O(3) quantum rotors on the cross-linked ladder

Each site of the infinite cross-linked ladder (two legs, with both diagonals in every square) has a unit vector n with 3 components, whose squared angular momentum L² has levels l(l + 1). A site has 2 leg bonds, 1 rung bond and 2 diagonal bonds.
H = ½ Σ L_i² − (1/8) Σ_leg n_i·n_j − ¼ Σ_rung n_i·n_j − (1/8) Σ_diagonal n_i·n_j.
Bound the ground-state energy per site, e.

Bounds are rounded outwards (lower ones down, upper ones up). Gaps come from the printed bounds.

Write the coupling as −(3/8)n·γn, where the matrix γ has 1/6 on leg bonds, 1/3 on rung bonds and 1/6 on diagonal bonds. Then −1 ≤ γ ≤ 1, and dropping L² gives e ≥ −3/8. Next give each bond the share |γ_ij| of its ends' kinetic energy. Its ground state is rotation invariant, and there it is |γ_ij| times the pendulum L² − ¾ cos θ, with cos θ = n_i·n_j, which is tridiagonal on the zonal harmonics C_l, since cos θ C_l = ((l + 1)C_(l+1) + l C_(l−1))/(2l + 1). Its off-diagonal entries are negative, so putting any positive numbers in place of the C_l bounds it by the least ratio of a row's value to its C_l. Successive ratios C_l/C_(l−1) = 0.121, 0.0494, 0.0276, 1, 1, … give at least −0.09084. The shares add up to ½ per site, so e ≥ −0.0455.

Completing a square gives L_i² ≥ div F_i − F_i² for any tangent field F_i. For a matrix B = b(γ), let F_i be the part of (Bn)_i tangent to the sphere, and s = n_i·(Bn)_i. Then L_i² ≥ 2(B_ii − s) + s² − (Bn)_i², and s² − 2s ≥ −1. What is left of H is a quadratic form in unit vectors, which its extreme eigenvalue bounds, so
e ≥ tr b − 1/2 − ½ max(b² + ¾γ),
with the trace taken per site and the maximum over −1 ≤ γ ≤ 1. Closed walks, with steps u = 1/6, v = 1/3 and w = 1/6, give tr γ² = 2u² + v² + 2w² = 2/9, tr γ³ = 12uvw = 1/9, tr γ⁴ = 6u⁴ + 12u²v² + 36u²w² + v⁴ + 12v²w² + 6w⁴ = 10/81 and tr γ⁵ = 120u³vw + 40uv³w + 120uvw³ = 25/243, while tr γ = 0.
b = 1.103 − 0.34γ has tr b = 1.103 and b² + ¾γ = 1.216609 − 0.00004γ + 0.1156γ² ≤ 1.3323, so e ≥ −0.0632.
b = 1.07 − 0.362γ − 0.077γ² has tr b ≈ 1.05289 and b² + ¾γ = 1.1449 − 0.02468γ − 0.033736γ² + 0.055748γ³ + 0.005929γ⁴ ≤ 1.1482, so e ≥ −0.0213.
b = 1.068 − 0.353γ − 0.068γ² − 0.022γ³ has tr b ≈ 1.05044 and b² + ¾γ = 1.140624 − 0.004008γ − 0.020639γ² + 0.001016γ³ + 0.020156γ⁴ + 0.002992γ⁵ + 0.000484γ⁶ ≤ 1.1409, so e ≥ −0.0201.
The spherical model's b = √(1.127 − ¾γ) has tr b ≥ 1.04460 by Gauss quadrature, so e ≥ −0.0189.

From above, independent rotors with |ψ|² = exp(κ cos θ) have ⟨cos θ⟩ = m(κ) = coth κ − 1/κ and energy ¼κm − (3/8)m². No κ that was tried goes below 0. Let h = ¾γn. The Jastrow state |ψ|² = exp(½β Σ n·h) has, by parts, the energy (¼β − ½)⟨n·h⟩. Take β = 0.97. Given the neighbours, n·h has the mean |h|m(β|h|). As m(x)/x falls, |h| ≤ 3/4, and ⟨h²⟩ ≥ 1/8 by Griffiths' inequality, ⟨n·h⟩ ≥ (1/6)m(0.7275) ≥ 0.03905, and e ≤ −0.0100. If |ψ|² is the distribution of the directions of correlated Gaussian vectors, the bound is only −0.0083.

The table collects the lower bounds, by the degree of b. Gaps to −0.0100 are relative to the best trial state's |e|, 0.0100.
method | e ≥ | gap | seconds
single bonds | −0.0455 | 355% | –
degree 1 | −0.0632 | 532% | 0.004
degree 2 | −0.0213 | 113% | 0.008
degree 3 | −0.0201 | 101% | 0.01
degree 5 | −0.0190 | 90% | 0.01
degree 8 | −0.0189 | 89% | 0.04
square root | −0.0189 | 89% | 0.2
So −0.0189 ≤ e ≤ −0.0100. Second-order perturbation theory gives −(1/64 + 1/2 × 1/16 + 1/64)/6 ≈ −0.0104, which isn't excluded. Spin waves give −3/8 + 0.818 ≈ 0.44, above a trial state.

With the coupling scaled, and the better lower bound's gap relative to the size of the upper bound:
factor | e ≥ (bonds) | e ≥ (square root) | e ≤ | state | gap
1/8 | −0.000738 | −0.000251 | −0.000162 | Jastrow | 55%
1/4 | −0.00293 | −0.00103 | −0.00064 | Jastrow | 61%
1/2 | −0.01163 | −0.00430 | −0.00258 | Jastrow | 67%
2 | −0.169 | −0.088 | −0.037 | Gaussian | 138%
4 | −0.548 | −0.364 | −0.181 | product | 101%
16 | −3.82 | −3.23 | −2.92 | product | 11%